Ground-state phase diagram of the Ising model on the hexagonal lattice of chains

The infinite hexagonal lattice of chains consists of the integer points (x, y, z), with metric R² = 3x² + 3xy + 3y² + 2z². Each site has a spin σ = ±1, and H = Σ J σᵢσⱼ − Σ h σᵢ, counting each pair once, with couplings labelled by symmetry class.

class | R² | example | pairs per site
1 | 2 | (0,0,0) to (0,0,1) | 1
2 | 3 | (0,0,0) to (1,0,0) | 3
4 | 8 | (0,0,0) to (0,0,2) | 1

Bound the ground-state energy per site, E₀, for all real J₁, J₂, J₄ and h.

With spatial averages M = ⟨σ⟩ and C = ⟨σᵢσⱼ⟩, the energy per site is E = −hM + J₁C₁ + 3J₂C₂ + J₄C₄. An inequality that holds in every state of a small cluster can be averaged over all the cluster's symmetry images. That makes it a linear constraint on these moments in any configuration, periodic or not. Below, a, b, c, … are the values on a cluster's sites, in order, and brackets give the classes of their pairs. A star marks the image under reversal of all spins.

On the pair a (0,0,0), b (0,0,2) [in class 4], L₁ = ⟨(1−a)(1−b)⟩ = 1 − 2M + C₄ ≥ 0.
On (0,0,0), (1,0,0) [in class 2], L₂ = ⟨(1−a)(1−b)⟩ = 1 − 2M + C₂ ≥ 0.
On (0,0,0), (0,0,1) [in class 1], L₃ = ⟨(1−a)(1−b)⟩ = 1 − 2M + C₁ ≥ 0.
On the straight row a (0,0,0), b (0,0,1), c (0,0,2) [ab, bc in class 1; ac in 4], ⟨(a−b+c)²⟩ = 3 − 4C₁ + 2C₄ ≥ 1, as the sum is odd, so L₄ = 1 − 2C₁ + C₄ ≥ 0.
On (0,0,0), (1,0,0), (0,1,0) [all pairs in class 2], (a+b+c)² ≥ 1 gives L₅ = 1 + 3C₂ ≥ 0.
On the sites of L₄, (a+b+c)² ≥ 1 gives L₆ = 1 + 2C₁ + C₄ ≥ 0.

These and their starred images, with the obvious 1 − C₂ ≥ 0 and 1 − C₄ ≥ 0, enclose a polytope with 16 vertices, listed here up to reversal. As E is linear, its least value at a vertex bounds E₀ from below.

vertex | k with Lₖ = 0 | M | C₁ | C₂ | C₄ | E
I | 1, 2, 3, 4 | 1 | 1 | 1 | 1 | J₁ + 3J₂ + J₄ − h
II | 3, 3*, 6 | 0 | −1 | 1 | 1 | 3J₂ + J₄ − J₁
III | 3, 3*, 5, 6 | 0 | −1 | −1/3 | 1 | J₄ − J₁ − J₂
IV | 2, 4, 5 | 1/3 | 1 | −1/3 | 1 | (3J₁ − 3J₂ + 3J₄ − h)/3
V | 1, 3, 6 | 1/3 | −1/3 | 1 | −1/3 | (9J₂ − J₁ − J₄ − h)/3
VI | 1, 2, 3, 5, 6 | 1/3 | −1/3 | −1/3 | −1/3 | (−J₁ − 3J₂ − J₄ − h)/3
VII | 1, 1*, 4, 6 | 0 | 0 | 1 | −1 | 3J₂ − J₄
VIII | 1, 1*, 4, 5, 6 | 0 | 0 | −1/3 | −1 | −J₂ − J₄
IX | 1, 2, 4, 5 | 1/3 | 1/3 | −1/3 | −1/3 | (J₁ − 3J₂ − J₄ − h)/3
X | 2, 3, 5 | 1/3 | −1/3 | −1/3 | 1 | (3J₄ − J₁ − 3J₂ − h)/3

Periodic structures realize these:
I: σ = +1 everywhere.
II: σ = −1 only where z ≡ 0 mod 2 (2-site cell).
III: σ = −1 only where y + z ≡ 0 mod 2 (2-site cell).
IV: σ = −1 only where x − y ≡ 0 mod 3 (3-site cell).
V: σ = −1 only where z ≡ 0 mod 3 (3-site cell).
VI: σ = −1 only where x − y − z ≡ 0 mod 3 (3-site cell).
VII: σ = −1 only where z ≡ 0, 1 mod 4 (4-site cell).
VIII: σ = −1 only where 2y + z ≡ 0, 1 mod 4 (4-site cell).
IX: σ = −1 only where 2x − 2y − z ≡ 0, 1 mod 6 (6-site cell).
X: σ = −1 only where 2x − 2y + 3z ≡ 0, 1 mod 6 (6-site cell).

As all 16 are realized, the bound is always exact. A realized vertex is a ground state wherever no adjacent vertex (in brackets) is lower, for example:
VIII: 2J₄ ≥ J₁ + h (VI), 2J₄ + h ≥ J₁ (VI*), J₂ ≥ 0 (VII), J₁ + 2J₄ ≥ h (IX), J₁ + 2J₄ + h ≥ 0 (IX*).
IX: J₁ + 6J₂ + 2J₄ ≥ h (I), J₁ + 2J₄ ≥ 0 (IV), J₁ ≤ 0 (VI), h ≥ J₁ + 2J₄ (VIII).
X: 2J₁ + 6J₂ ≥ h (I), h ≥ 2J₁ (III), J₁ ≥ 0 (IV), J₄ ≤ 0 (VI).

The last table starts from the box in which each moment has its own range, and admits the Lₖ by cluster size. It counts the region's vertices and those that a structure realizes. The searches whose results were kept took under 0.01 s, with candidate clusters and inequalities already listed.

inequalities | vertices | realized | relative volume
none | 16 | 2 | 7.36
up to 2 sites | 9 | 3 | 1.84
up to 3 sites | 16 | 16 | 1.00